Adsorbed layer on the square lattice, with a hard core, V₇, V₈, V₉ and V₁₀

The infinite square lattice consists of the integer points (x, y), with metric R² = x² + y². Each site has an occupation n = 0 or 1, and H = Σ V nᵢnⱼ, counting each pair once, with couplings labelled by symmetry class. No two particles may form a pair of class 1, 2, 3, 4, 5 or 6. The particles model adatoms on the hollow sites of an fcc(100) face, ignoring any lower symmetry of the substrate.

class | R² | example | pairs per site
1 | 1 | (0,0) to (1,0) | 2
2 | 2 | (0,0) to (1,1) | 2
3 | 4 | (0,0) to (2,0) | 2
4 | 5 | (0,0) to (2,1) | 4
5 | 8 | (0,0) to (2,2) | 2
6 | 9 | (0,0) to (3,0) | 2
7 | 10 | (0,0) to (3,1) | 4
8 | 13 | (0,0) to (3,2) | 4
9 | 16 | (−3,0) to (1,0) | 2
10 | 17 | (−3,0) to (1,1) | 4

Bound the least energy per site E₀ at each coverage θ from 0 to close packing, for (V₇, V₈, V₉, V₁₀) = (3, −3, 2, −1), (10, 6, 3, −3), (12, 3, 3, 1), (3, 1, 3, 1) and (5, 4, 4, 1).

With spatial averages θ = ⟨n⟩ and P = ⟨nᵢnⱼ⟩, the energy per site is E = 4V₇P₇ + 4V₈P₈ + 2V₉P₉ + 4V₁₀P₁₀. An inequality that holds in every state of a small cluster can be averaged over all the cluster's symmetry images. That makes it a linear constraint on these moments in any configuration, periodic or not. Below, a, b, c, … are the values on a cluster's sites, in order, and brackets give the classes of their pairs. Coexisting domains of two structures attain the chord between their points (θ, E). Kanamori's method proves a chord to be E₀ by writing E minus the chord as a sum of nonnegative terms.

For (3, −3, 2, −1), E = 12P₇ − 12P₈ + 4P₉ − 4P₁₀. A search of periodic cells suggests these structures, with moments (θ, P₇, P₈, P₉, P₁₀):
I: the empty lattice; (0, 0, 0, 0, 0); E = 0
II: particles only where 3x + 2y ≡ 0 mod 13 (13-site √13×√13 cell); (1/13, 0, 1/26, 0, 0); E = −6/13
III: particles only where 3x + 2y ≡ 0 mod 12 (12-site cell); (1/12, 0, 1/24, 1/24, 0); E = −1/3
IV: particles only where 3x − y ≡ 0 mod 11 (11-site cell); (1/11, 1/44, 1/44, 0, 1/44); E = −1/11
V: particles only where 3x − y ≡ 0 mod 10 (10-site √10×√10 cell); (1/10, 1/20, 0, 0, 0); E = 3/5

On the 5-site cluster a (3,−1), b (−1,0), c (0,0), d (0,1), e (1,2) [bc, bd, be, cd, ce, de excluded; ac in class 7; ad, ae in 8; ab in 10], L₁ = ⟨a(1−b)(1−c)(1−d)(1−e)⟩ = θ − P₇ − 2P₈ − P₁₀ ≥ 0.
Chord I–II is exact, as E + 6θ = 6L₁ + 18P₇ + 4P₉ + 2P₁₀ ≥ 0.
On the 13-site cluster a (1,−1), b (0,0), c (1,0), d (2,0), e (−1,1), f (0,1), g (1,1), k (2,1), l (3,1), m (0,2), o (1,2), p (2,2), r (1,3) [68 pairs excluded; am, ap, bl, br, de, dr, ep, lm in 7; ar, el in 9], the integer N = a+b+c+d+e+f+g+k+l+m+o+p+r has ⟨N⟩ = 13θ and ⟨N²⟩ = 13θ + 16P₇ + 4P₉, so (N−1)(N−2) ≥ 0 gives L₂ = 1 − 13θ + 8P₇ + 2P₉ ≥ 0.
Chord II–III is exact, as E − (20θ − 2) = 6L₁ + 2L₂ + 2P₇ + 2P₁₀ ≥ 0.
On a (1,0), b (2,0), c (0,1), d (0,2), e (3,3) [ab, ac, ad, bc, bd, cd excluded; be, de in 7; ae, ce in 8], L₃ = ⟨e(1−a)(1−b)(1−c)(1−d)⟩ = θ − 2P₇ − 2P₈ ≥ 0.
On a (0,−1), b (1,−1), c (−1,0), d (0,0), e (1,0), f (2,0), g (−1,1), k (0,1), l (1,1), m (2,1), o (0,2), p (1,2) [62 pairs excluded; ap, bo, cm, fg in 7], N = a+b+c+d+e+f+g+k+l+m+o+p has ⟨N⟩ = 12θ and ⟨N²⟩ = 12θ + 8P₇, so (N−1)(N−2) ≥ 0 gives L₄ = 1 − 12θ + 4P₇ ≥ 0.
Chord III–IV is exact, as E − (32θ − 3) = 4L₁ + 2L₂ + 2L₃ + L₄ ≥ 0.
On a (1,−2), b (0,0), c (1,0), d (2,0), e (−2,1), f (0,1), g (2,1), k (4,1), l (0,2), m (1,2), o (2,2), p (1,4), add these lines, whose means follow the arrows:
  a + e + k + p → 4θ
  −(af + ag + ce + ck + em + fp + gp + km) → −8P₇
  −(am + cp + eg + fk) → −4P₉
  −(al + ao + bk + bp + de + dp + eo + kl) → −8P₁₀
Over 64 allowed states the least sum is 0, so L₅ = θ − 2P₇ − P₉ − 2P₁₀ ≥ 0.
Chord IV–V is exact, as E − (76θ − 7) = 6L₃ + 7L₄ + 2L₅ + 6P₉ ≥ 0.
Also 1/10 − θ = (1/5)L₃ + (1/10)L₄ + (2/5)P₈, so V is close-packed.

So at chemical potential μ the ground state has θ = 1/13 for −6 < μ < 20, θ = 1/12 for 20 < μ < 32 and θ = 1/11 for 32 < μ < 76. A linear program at fixed θ also bounds E₀, starting from the range that the one-site moment leaves each term alone (Fréchet's inequalities). The table gives its bound at the θ of II, III, IV and V as larger clusters are admitted, and the worst gap there, relative to |E| = 3/5 of V.

θ | 1/13 | 1/12 | 1/11 | 1/10 | gap
each term alone (Fréchet) | −16/13 | −4/3 | −16/11 | −8/5 | 367%
plus L on ≤ 5 sites | −6/13 | −1/2 | −6/11 | −3/5 | 200%
plus L on ≤ 12 sites | −6/13 | −1/2 | −1/11 | 3/5 | 28%
plus L on ≤ 13 sites | −6/13 | −1/3 | −1/11 | 3/5 | 0

For (10, 6, 3, −3), E = 40P₇ + 24P₈ + 6P₉ − 12P₁₀. The candidates are:
I: θ = 0, E = 0
VI: particles only where 4x − y ≡ 0 mod 15 (15-site cell); (1/15, 0, 0, 0, 1/30); E = −2/5
IV: θ = 1/11, E = 13/11
V: θ = 1/10, E = 2

Chord I–VI is exact, as E + 6θ = 6L₅ + 52P₇ + 24P₈ + 12P₉ ≥ 0.
On a (0,−1), b (1,−1), c (2,−1), d (−1,0), e (0,0), f (1,0), g (2,0), k (3,0), l (−1,1), m (0,1), o (1,1), p (2,1), r (3,1), s (0,2), t (1,2), u (2,2) [98 pairs excluded; ak, at, bs, bu, cd, ct, dp, er, gl, km, lu, rs in 7; ar, au, cl, cs, du, ks in 8; dk, lr in 9; dr, kl in 10], N = a+b+c+d+e+f+g+k+l+m+o+p+r+s+t+u has ⟨N⟩ = 16θ and ⟨N²⟩ = 16θ + 24P₇ + 12P₈ + 4P₉ + 4P₁₀, so (N−1)(N−2) ≥ 0 gives L₆ = 1 − 16θ + 12P₇ + 6P₈ + 2P₉ + 2P₁₀ ≥ 0.
On a (1,−2), b (0,−1), c (2,−1), d (−1,0), e (0,0), f (2,0), g (3,0), k (−1,1), l (0,1), m (2,1), o (3,1), p (0,2), r (2,2), s (1,3), add:
  a + s → 2θ
  bg + cd + kr + op − (al + am + es + fs) → 0, in class 7
  −(ak + ao + ds + gs) → −4P₈
  dg + ko → 2P₉
  −(ap + ar + bs + cs) → −4P₁₀
Over 52 allowed states the least sum is 0, so L₇ = θ − 2P₈ + P₉ − 2P₁₀ ≥ 0.
Chord VI–IV is exact, as E − ((261/4)θ − 19/4) = (17/2)L₅ + (19/4)L₆ + (9/4)L₇ + (11/4)P₉ ≥ 0.
Chord IV–V is exact, as E − (90θ − 7) = 3L₄ + 10L₅ + 4L₆ + 8P₉ ≥ 0.
So θ = 1/15 for −6 < μ < 261/4 and θ = 1/11 for 261/4 < μ < 90. At θ = 1/10 the linear program's bound, with Fréchet's inequalities always kept, drops from 2 to 7/5 without L₅. No other single L matters there.

For (12, 3, 3, 1), E = 48P₇ + 12P₈ + 6P₉ + 4P₁₀. The candidates are:
I: θ = 0, E = 0
VII: particles only at (0,0), with periods (3,3), (3,−3) (18-site 3√2×3√2 cell); (1/18, 0, 0, 0, 0); E = 0
VI: θ = 1/15, E = 2/15
II: θ = 1/13, E = 6/13
III: θ = 1/12, E = 3/4
IV: θ = 1/11, E = 16/11
V: θ = 1/10, E = 12/5

Chord I–VII is exact, as E = 48P₇ + 12P₈ + 6P₉ + 4P₁₀ ≥ 0.
On a (0,−1), b (1,−1), c (−2,0), d (−1,0), e (0,0), f (1,0), g (2,0), k (3,0), l (−2,1), m (−1,1), o (0,1), p (1,1), r (2,1), s (3,1), t (−1,2), u (0,2), v (1,2), w (2,2), β (0,3), γ (1,3), add:
  −(a + b + d + e + f + g + l + m + o + p + r + s + t + u + v + w + β + γ) → −18θ
  at + av + bu + bw + dr + dβ + es + eγ + fl + fβ + gm + gγ + lv + mw + rt + su → 16P₇
  as + aw + bl + bt + cβ + dw + dγ + gt + gβ + kγ + lγ + sβ → 12P₈
  aβ + bγ + lr + ms → 4P₉
  aγ + bβ + ds + gl + lw + st → 6P₁₀
  ls − ck → 0, in a further class 13′, with R² = 25
Over 97 allowed states the least sum is −1, so L₈ = 1 − 18θ + 16P₇ + 12P₈ + 4P₉ + 6P₁₀ ≥ 0.
Chord VII–VI is exact, as E − (12θ − 2/3) = (2/3)L₈ + (112/3)P₇ + 4P₈ + (10/3)P₉ ≥ 0.
Chord VI–II is exact, as E − (32θ − 2) = 2L₆ + 24P₇ + 2P₉ ≥ 0.
Chord II–III is exact, as E − (45θ − 3) = 3L₁ + 3L₆ + 15P₇ + P₁₀ ≥ 0.
Chord III–IV is exact, as E − (93θ − 7) = 2L₁ + L₃ + 4L₄ + 3L₆ ≥ 0.
Chord IV–V is exact, as E − (104θ − 8) = 6L₄ + 2L₆ + 2P₉ ≥ 0.
So θ = 1/18 for 0 < μ < 12, θ = 1/15 for 12 < μ < 32, θ = 1/13 for 32 < μ < 45, θ = 1/12 for 45 < μ < 93 and θ = 1/11 for 93 < μ < 104.

For (3, 1, 3, 1), E = 12P₇ + 4P₈ + 6P₉ + 4P₁₀. The candidates are:
I: θ = 0, E = 0
VII: θ = 1/18, E = 0
VIII: particles only where 3x + 2y ≡ 0 mod 15 (15-site cell); (1/15, 0, 1/60, 0, 0); E = 1/15
II: θ = 1/13, E = 2/13
V: θ = 1/10, E = 3/5

Chord I–VII is exact, as E = 12P₇ + 4P₈ + 6P₉ + 4P₁₀ ≥ 0.
Chord VII–VIII is exact, as E − (6θ − 1/3) = (1/3)L₈ + (20/3)P₇ + (14/3)P₉ + 2P₁₀ ≥ 0.
On a (0,−1), b (1,−1), c (2,−1), d (−1,0), e (0,0), f (1,0), g (2,0), k (3,0), l (−1,1), m (0,1), o (1,1), p (2,1), r (3,1), s (0,2), t (1,2), u (2,2), v (1,3) [107 pairs excluded; ak, at, bs, bu, cd, ct, dp, er, ev, gl, gv, km, lu, rs in 7; ar, au, cl, cs, du, dv, ks, kv in 8; bv, dk, lr in 9; av, cv, dr, kl in 10], N = a+b+c+d+e+f+g+k+l+m+o+p+r+s+t+u+v has ⟨N⟩ = 17θ and ⟨N²⟩ = 17θ + 28P₇ + 16P₈ + 6P₉ + 8P₁₀, so (N−1)(N−2) ≥ 0 gives L₉ = 1 − 17θ + 14P₇ + 8P₈ + 3P₉ + 4P₁₀ ≥ 0.
Chord VIII–II is exact, as E − ((17/2)θ − 1/2) = (1/2)L₉ + 5P₇ + (9/2)P₉ + 2P₁₀ ≥ 0.
Chord II–V is exact, as E − ((58/3)θ − 4/3) = (8/3)L₃ + (2/3)L₆ + (2/3)L₉ + (8/3)P₉ ≥ 0.
So θ = 1/18 for 0 < μ < 6, θ = 1/15 for 6 < μ < 17/2 and θ = 1/13 for 17/2 < μ < 58/3.

For (5, 4, 4, 1), E = 20P₇ + 16P₈ + 8P₉ + 4P₁₀. The candidates are:
I: θ = 0, E = 0
VII: θ = 1/18, E = 0
VI: θ = 1/15, E = 2/15
V: θ = 1/10, E = 1

Chord I–VII is exact, as E = 20P₇ + 16P₈ + 8P₉ + 4P₁₀ ≥ 0.
Chord VII–VI is exact, as E − (12θ − 2/3) = (2/3)L₈ + (28/3)P₇ + 8P₈ + (16/3)P₉ ≥ 0.
Chord VI–V is exact, as E − (26θ − 8/5) = (6/5)L₅ + (8/5)L₉ + (16/5)P₈ + (22/5)P₉ ≥ 0.
So θ = 1/18 for 0 < μ < 12 and θ = 1/15 for 12 < μ < 26.

The searches whose results were kept took 1 s, with candidate clusters and inequalities already listed.